The vertical singlet–triplet gap of H₂GeO, by partitioning

H₂GeO is planar (yz), with Ge–O in that order along the twofold axis z. It has Ge–H = 1.55 Å, Ge–O = 1.64 Å and ∠HGeO = 123°. Ĥ is the Coulomb Hamiltonian of 10 electrons (32 more are frozen) in 9 orbitals: 10a₁² 4b₂² 11a₁² 4b₁² 5b₂² of Hartree–Fock (RHF) in cc-pVDZ, and the 4 virtual combinations closest to the STO-3G space. Its rounded integrals define a finite-basis problem, not the continuum one. Energies are in mEh, with totals counted from E(RHF) = −2151.295 Eh. The Fock levels are 10a₁ −708 (55% on Ge), 4b₂ −536 (44% on H), 11a₁ −488 (69% on O), 4b₁ −421 (77% on O), 5b₂ −420 (77% on O), 5b₁ 137 (78% on Ge), 12a₁ 254 (47% on H), 6b₂ 461 (59% on Ge) and 13a₁ 511 (66% on Ge). Percentages are uncertified weights of orbitals on sets of like atoms and, below, of vectors in excitations i → a of the RHF determinant (only the largest are listed). The active orbitals are then relaxed to minimize the mean energy of the two states below (CASSCF), and keep their names.

Bound G = E(triplet) − E(singlet) between the lowest states of each spin in these orbitals (labels in C₂v), from growing sets of perturbatively selected configurations. Bounds are rounded outwards. Widths are taken from the printed bounds; other table entries, intermediate steps and diagnostics use unrounded values.

As an exception, the bounds on G come from the printed bounds on the two energies. The Ritz bound U is rounded up.

Each set starts from the heaviest configuration in its spin's lowest state, as found by an untimed diagonalization. The kept configurations give a Ritz bound U, with residual r. Replacing Ĥ's block among the others by anything smaller gives a lower bound, as a small Schur complement. Two choices are a flat floor q, and a scaled diagonal U + κ(D − U), with D each configuration's mean energy. The best q and κ are found from that whole block, and proved by Cholesky factorizations. For small r, the scaled bound is usually about U − e₂/κ, where e₂ = Σr²/(D − U) is the second-order correction.

The singlet (1408 ¹A₁ states) starts from RHF's occupations. Its largest second-order terms are 24.4 (4b₁ 5b₂ → 5b₁ 6b₂), 18.4 (4b₁² → 5b₁²) and 17.8 (11a₁ 4b₁ → 5b₁ 13a₁). With a residual norm of 432.16 and q = 115, the flat bound is 62.01 − √(52.99² + 432.16²) ≈ −373.4.
kept | ms | U | ‖r‖ | q | flat bound | e₂ | κ | scaled bound | state that limits κ
1 | 1300 | 9.1 | 432 | 115 | −373.4 | 155 | 0.23 | −300.7 | 71% 4b₁ → 5b₁
6 | 1300 | −29.3 | 362 | 155 | −332.2 | 93.6 | 0.35 | −220.9 | 70% 4b₁ → 5b₁
26 | 1200 | −85.5 | 224 | 288 | −270.1 | 27.5 | 0.47 | −149.9 | 37% 5b₂² → 5b₁²
92 | 1200 | −106.5 | 122 | 420 | −272.7 | 6.16 | 0.52 | −120.5 | 19% 4b₂ 5b₂ → 5b₁²
260 | 1500 | −111.0 | 69.5 | 774 | −118.9 | 1.67 | 0.55 | −114.6 | 18% 11a₁² 5b₂² → 5b₁² 12a₁²
636 | 2800 | −112.56 | 22.0 | 1011 | −113.08 | 0.142 | 0.62 | −112.82 | 23% 11a₁² 5b₂² → 5b₁² 12a₁²
With 260 kept, the scaled bound is 1.9 under the uncertified −112.708, and the flat one 6.2.

The triplet (1892 ³A₂ states) starts from 5b₂ → 5b₁. Its largest second-order terms are 21.7 (4b₁ 5b₂ → 5b₁²), 15.6 (4b₂ 4b₁ → 5b₁²) and 15.3 (4b₂ 5b₂ → 5b₁ 6b₂). With a residual norm of 414.66 and q = 164, the flat bound is 151.49 − √(12.51² + 414.66²) ≈ −263.4.
kept | ms | U | ‖r‖ | q | flat bound | e₂ | κ | scaled bound | state that limits κ
1 | 3200 | 139.0 | 415 | 164 | −263.4 | 186 | 0.08 | −231.6 | 78% 4b₂ → 5b₁
7 | 2900 | 91.8 | 324 | 444 | −138.5 | 82.0 | 0.41 | −90.4 | 50% 11a₁ 5b₂ → 5b₁ 12a₁
31 | 3100 | 48.5 | 214 | 475 | −53.7 | 27.4 | 0.50 | −6.6 | 25% 11a₁ 4b₁ 5b₂ → 5b₁² 12a₁
112 | 2800 | 27.7 | 140 | 684 | −6.7 | 9.08 | 0.53 | 9.4 | 24% 4b₂ 11a₁ 4b₁ → 5b₁² 12a₁
333 | 2800 | 19.5 | 60.9 | 773 | 13.6 | 1.42 | 0.61 | 16.9 | 11% 4b₁ 5b₂² → 12a₁² 6b₂
853 | 5300 | 18.15 | 18.2 | 840 | 17.67 | 0.103 | 0.68 | 17.98 | 17% 11a₁² 4b₁² → 5b₁ 12a₁² 6b₂
With 333 kept, the scaled bound is 1.1 under the uncertified 18.046, and the flat one 4.4. Plain U − e₂ is no bound: with 31 kept it gives 21.1, above that 18.046. Ignoring the signs outside the kept 333, as Gershgorin's discs do, would cut κ from 0.61 to −0.51.

Factorizations show that no other symmetry of either spin in this space falls below its bound. Row by row, with the better lower bound, G lies in [−240.7, 439.7], [−61.1, 312.7], [78.9, 198.4], [115.9, 148.2], [127.9, 134.1] and [130.54, 130.97]. The last is [3.552, 3.564] eV, with a width of 0.33% of the uncertified |G| = 130.8 mEh. In this space the singlet is lower, as row 3 is the first to show.

Varying Ge–O, with new orbitals and about 45% kept:
Ge–O | singlet | energy | triplet | energy | G
1.64 Å | ¹A₁, 88% RHF's occupations | [−112.82, −112.56] | ³A₂, 87% 5b₂ → 5b₁ | [17.98, 18.15] | [130.54, 130.97]
1.90 Å | ¹A₁, 77% RHF's occupations | [−89.57, −89.31] | ³A₁, 89% 4b₁ → 5b₁ | [−10.703, −10.616] | [78.607, 78.954]
2.60 Å | ¹A₁, 47% 4b₁ 11a₁ → 5b₁ 12a₁ | [27.10, 27.29] | ³B₂, 75% 5b₂ → 12a₁ | [44.10, 44.46] | [16.81, 17.36]

So G falls at each step from 1.64 Å to 2.60 Å.